Bounds from concavity in the extended Hubbard model on the distorted diamond chain at n = 1

Spin-½ electrons move on an infinite one-dimensional lattice with sites A, B and C in each cell. Each cell's bonds, with the far end's cell offset in brackets, are of two types:
  α (strong sides): A–B, C–A(1), with t = 1, V = 1.5
  β (weak sides): A–C, B–A(1), with t = 0.5, V = 0.75
Coordination numbers are 4 for A, and 2 for B and C.

  H = Σ_bonds [−t T_ij + V q_i q_j] + Σ_sites (U/2) q_i²,

with T_ij = Σ_σ (c†_iσ c_jσ + h.c.) and q_i = n_i − 1. Here U = 2. There is n = 1 electron per site, and e is the ground-state energy per site. What do energy bounds at other values of U prove about w = ⟨∂H/∂U⟩ per site, in any ground state at U = 2?

Bounds on e and w are rounded outwards (lower ones down, upper ones up). Gaps come from the printed numbers.

Here w = (1/6)⟨q_i² on A⟩ + (1/3)⟨q_i² on B and C⟩, averaged over equivalent terms. The ground state at U = 2 is a trial state at any other U, so e(U) ≤ e(2) + (U − 2)w. A lower bound at a larger U therefore limits w from below, and one at a smaller U from above.

Lower bounds come from Anderson's argument. In a symmetry-averaged state equivalent terms have equal means, so one cell of H has the same mean as any cluster operator h with the same total coefficient for each type of term. That mean is at least the lowest level of h over all particle numbers. The equivalent sites are B ~ C. The coefficients are optimized on the sites A0 B0 C0 A1, and then on A0 B0 C0 A1 B1 C1 A2, there with T_ij and S_i·S_j allowed on further pairs (S_i the spin at i), in 1 s a point. Sites are named by position, so B1 is site B of cell 1. Upper bounds are from matrix-product states of bond dimension up to 56. The gap between the two is given relative to the energy that the upper bound gains over uncorrelated sites, filled at random so as to minimize just the on-site terms. These have energy 0.

At U = 2, with sites numbered from 1 as listed, the coefficients on four sites round to
  h = −2(T_12 + T_34)/2 − (T_13 + T_24)/2 + (q_1² + q_4²)/2 + 2(q_2² + q_3²)/2 + 3(q_1 q_2 + q_3 q_4)/2 + 1.5(q_1 q_3 + q_2 q_4)/2.
With 0, 1, 2, … electrons the lowest levels are about 7.50, 2.98, −0.78, −2.85, −4.156, −2.85, −0.78, 2.98, 7.50. The proved minimum gives e ≥ −4.1565/3 ≥ −1.386.

At U = 4, the coefficients on four sites round to
  h = −2(T_12 + T_34)/2 − (T_13 + T_24)/2 + 2(q_1² + q_4²)/2 + 4(q_2² + q_3²)/2 + 3(q_1 q_2 + q_3 q_4)/2 + 1.5(q_1 q_3 + q_2 q_4)/2.
The levels are about 10.50, 5.17, 0.67, −1.54, −2.822, −1.54, 0.67, 5.17, 10.50. The proved minimum gives e ≥ −2.8219/3 ≥ −0.941.

The table's other lower bounds, including all those on 7 sites, come from separate certificates that are not shown. Unless stated otherwise, what follows uses the better lower bound in each row.
U | lower bound, 4 sites | lower bound, 7 sites | upper bound | gap
0 | −2.063 | −1.795 | – | –
0.5 | −1.875 | −1.571 | – | –
1 | −1.698 | −1.353 | −1.070 | 26%
1.5 | −1.535 | −1.141 | – | –
2 | −1.386 | −0.939 | −0.864 | 8.7%
3 | −1.135 | −0.722 | – | –
4 | −0.941 | −0.590 | −0.574 | 2.8%
6 | −0.682 | −0.414 | – | –
8 | −0.524 | −0.312 | – | –

The chords from U = 2 are:
  to 0: w ≤ (−0.864 + 1.795)/2 ≤ 0.466
  to 0.5: w ≤ (−0.864 + 1.571)/1.5 ≤ 0.472
  to 1: w ≤ (−0.864 + 1.353) ≤ 0.489
  to 1.5: w ≤ (−0.864 + 1.141)/0.5 ≤ 0.554
  to 3: w ≥ (−0.722 + 0.864) ≥ 0.142
  to 4: w ≥ (−0.590 + 0.864)/2 ≥ 0.137
  to 6: w ≥ (−0.414 + 0.864)/4 ≥ 0.112
  to 8: w ≥ (−0.312 + 0.864)/6 ≥ 0.092
So 0.142 ≤ w ≤ 0.466, from U = 3 and 0. The trial state has 0.184 (uncertified). With four sites the range is 0.056 to 0.600. The short chord to 1.5 is not the best, and over so small a step the gap 0.075 amounts to 0.15 in w.

At U = 1 the best chords go to 3 and 0: w ≥ (−0.722 + 1.070)/2 ≥ 0.174 and w ≤ (−1.070 + 1.795) ≤ 0.725, against 0.347 in the trial state.
At U = 4 the best chords go to 6 and 3: w ≥ (−0.414 + 0.574)/2 ≥ 0.080 and w ≤ (−0.574 + 0.722) ≤ 0.148, against 0.110 in the trial state.
Thus w falls by at least 0.026 from U = 1 to 4. Concavity also fills in the table: e(2.5) is at least the average of −0.939 and −0.722, so at least −0.831, and at most −0.864 + 0.5 × (0.466) ≤ −0.631.